Electrons at fillings 1/7, 2/7 and 4/9 of a Landau level that is 90% n = 1 and 10% n = 0, with Yukawa repulsion

Spin-polarized electrons on the infinite plane are confined to a Landau level that is 90% n = 1 and 10% n = 0, with ν particles per flux quantum. Lengths are in magnetic lengths ℓ, and energies in e²/ℓ. The pair potential is v(r) = exp(−0.3r)/r, with transform v̂(k) = 2π/√(k² + 0.09). The level's form factor is F = 1 − (9/20)x, with x = k². We bound ε, the least interaction energy per particle less the uniform mean field, in this projected model.

Bounds are rounded outwards: lower ones and their terms down, and upper ones (the trial states' energies) up. Gaps and percentages come from the printed numbers.

The guiding centres Rⱼ have a structure factor s = ⟨|Σⱼ exp(ik·Rⱼ)|²⟩/N ≥ 0, averaged over angles and without the mean density's peak. Write x = k² and [f] = ∫s f exp(−x/2) dx. A particle has on average aₘ = 2ν − 2(−1)ᵐ + [Lₘ] ≥ 0 partners of relative angular momentum m, with Laguerre's Lₘ(x). The statistics make aₘ = 0 for even m. With U = (1 − (9/20)x)² v̂/(4π), ε = ε₀ + [U]/2, where ε₀ = −½∫U exp(−x/2) dx = −0.33093, rounded down. Since s ≥ 0, any W ≤ U has [W] ≤ [U]. A certificate is a W whose moment the constraints bound from below. Interval arithmetic proves each inequality for all x > 0.

Those are the pair constraints. For three-fermion operators O, ⟨O†O + OO†⟩ ≥ 0 gives matrix conditions on the same unknowns. T2 is for a pair with odd m and a hole with angular momentum j about it, up to some m + j. Its diagonal is aₘ/4 + [ψ] ≥ 1, where ψ = 2(i!/(i + l)!) xˡ Lᵢ⁽ˡ⁾(x)² exp(−x/2), i = min(m, j) and l = |m − j|. T1 is for three particles, up to some total angular momentum, and starts with 3a₁ + a₃ ≥ 16 − 16/(3ν).

ν = 1/7.
W = 0.248L₀ + 0.114L₁ + 0.136L₂ + 0.042L₃ + 0.015L₄ + 0.005L₅ = 0.56 − 0.597x + 0.402x²/2 − 0.152x³/6 + 0.04x⁴/24 − 0.005x⁵/120 ≤ U

x | 0.5 | 1.3 | 2 | 5.1 | 7 | 13.1
U | 0.3910 | 0.0730 | 0.0035 | 0.3681 | 0.8680 | 3.299
W | 0.3087 | 0.0725 | −0.0073 | 0.3666 | 0.8420 | 3.290

So [W] = 0.476 − 1.12ν + 0.114a₁ + 0.042a₃ + 0.005a₅, and ε ≥ −0.33093 + 0.15800 = −0.17293.

ν = 2/7.
W = 0.1577L₀ + 0.0521L₁ + 0.098L₂ + 0.0192L₃ + 0.0041L₄ + 0.0006L₅ = 0.3317 − 0.3251x + 0.1862x²/2 − 0.0416x³/6 + 0.0071x⁴/24 − 0.0006x⁵/120 ≤ U

x | 0.5 | 1 | 2.2 | 4 | 7.8 | 10 | 15 | 20.1
U | 0.3910 | 0.1449 | 0.00003 | 0.1582 | 1.121 | 1.928 | 4.256 | 7.202
W | 0.1916 | 0.0931 | −0.0001 | 0.1478 | 1.121 | 1.916 | 4.182 | 6.991

So [W] = 0.3758 − 0.6634ν + 0.0521a₁ + 0.0192a₃ + 0.0006a₅, and ε ≥ −0.33093 + 0.09312 = −0.23781.

ν = 4/9. Use T2 for m = 1 and j = 2, with ψ = x(2 − x)² exp(−x/2). The optimum with pair constraints alone violates it, with a₁/4 + [ψ] = 0.727.
W = 0.1202L₀ + 0.033775L₁ + 0.0805L₂ + 0.0103L₃ + 0.0115ψ = 0.244775 − 0.225675x + 0.1114x²/2 − 0.0103x³/6 + 0.0115ψ ≤ U

x | 0.5 | 1 | 2.2 | 4 | 7.5 | 10 | 15
U | 0.3910 | 0.1449 | 0.00003 | 0.1582 | 1.024 | 1.928 | 4.256
W | 0.1557 | 0.0801 | −0.0001 | 0.1483 | 1.022 | 1.891 | 3.615

So [W] ≥ 0.14837 + 0.0115(a₁/4 + [ψ] − 1) + 0.0103(3a₁ + a₃ − 4), and ε ≥ −0.33093 + 0.07418 = −0.25675.

Upper bounds come from Hartree–Fock states. Uniform occupation gives νε₀, and each density wave adds its direct energy less its exchange. Laughlin's 1/p state has aₘ = 0 for m < p, so its energy is at most the largest that the constraints then allow. Each crystal starts as named and is iterated towards self-consistency, which changes its pattern where marked. One crystal that converged poorly is left out.

State | ν = 1/7 | ν = 2/7 | ν = 4/9
uniform occupation | −0.0472 | −0.0945 | −0.1470
stripes | −0.1301 (period 5.6) | −0.1863 (period 4.8) | −0.2241 (period 4.7)
triangular Wigner crystal | −0.1571 | −0.2067 | −0.2273
triangular crystal of 2-particle bubbles | −0.1451 (relaxed to a honeycomb) | −0.1781 | −0.2281
Laughlin fluid | −0.0758 (1/7) | −0.0529 (1/3 with quasiholes) | –
triangular crystal of 3-particle bubbles | – | – | −0.2130
domains of Laughlin's 1/3 and 2/3 | – | – | −0.0893

Optimized lower bounds follow, first from the pair constraints up to a given m, and last with one group of them left out.

Constraints | ν = 1/7 | ν = 2/7 | ν = 4/9 | Time
s ≥ 0 alone | −0.3310 | −0.3310 | −0.3310 | –
m ≤ 1 | −0.3310 | −0.3310 | −0.3310 | 0.04 s
m ≤ 3 | −0.1918 | −0.2396 | −0.2669 | 0.05 s
m ≤ 5 | −0.1723 | −0.2376 | −0.2644 | 0.06 s
m ≤ 7 | −0.1665 | −0.2368 | −0.2644 | 0.06 s
m ≤ 11 | −0.1644 | −0.2364 | −0.2629 | 0.09 s
m ≤ 15 | −0.1644 | −0.2361 | −0.2626 | 0.1 s
m ≤ 19 | −0.1643 | −0.2361 | −0.2625 | 0.1 s
pairs and T1 to 15 | −0.1643 | −0.2361 | −0.2531 | 0.3 s
pairs and T2 to 4 | −0.1643 | −0.2361 | −0.2602 | 0.2 s
pairs and T2 to 10 | −0.1643 | −0.2282 | −0.2516 | 0.4 s
pairs and T1 to 15 and T2 to 16 | −0.1641 | −0.2257 | −0.2493 | 1.3 s
m ≤ 19 without the statistics' zeros | −0.1643 | −0.2371 | −0.2665 | –
m ≤ 19 without aₘ ≥ 0 | −0.2254 | −0.2430 | −0.2625 | –

With gaps relative to the best trial state's gain over uniform occupation:
At ν = 1/7, −0.1641 ≤ ε ≤ −0.1571 (6.4%); T1 and T2 close 2.8% of the gap that pairs leave.
At ν = 2/7, −0.2257 ≤ ε ≤ −0.2067 (17%); T1 and T2 close 35% of the gap that pairs leave.
At ν = 4/9, −0.2493 ≤ ε ≤ −0.2281 (26%); T1 and T2 close 38% of the gap that pairs leave.

The first amplitudes at the relaxations' optima are uncertified, and 0 means under 0.0005.

m | 1 | 3 | 5 | 7
pseudopotential Vₘ | 0.241 | 0.134 | 0.0710 | 0.0459
ν = 1/7: aₘ with pair constraints | 0 | 0 | 0 | 0
with T1 and T2 | 0 | 0 | 0 | 0
in the best trial state | 0 | 0.01 | 0.10 | 0.39
ν = 2/7: aₘ with pair constraints | 0 | 0 | 2.73 | 3.58
with T1 and T2 | 0 | 0.53 | 2.60 | 1.17
in the best trial state | 0.13 | 0.89 | 1.81 | 1.74
ν = 4/9: aₘ with pair constraints | 0.89 | 0.30 | 5.13 | 1.70
with T1 and T2 | 0.81 | 1.58 | 2.57 | 1.70
in the best trial state | 1.26 | 1.22 | 1.97 | 2.29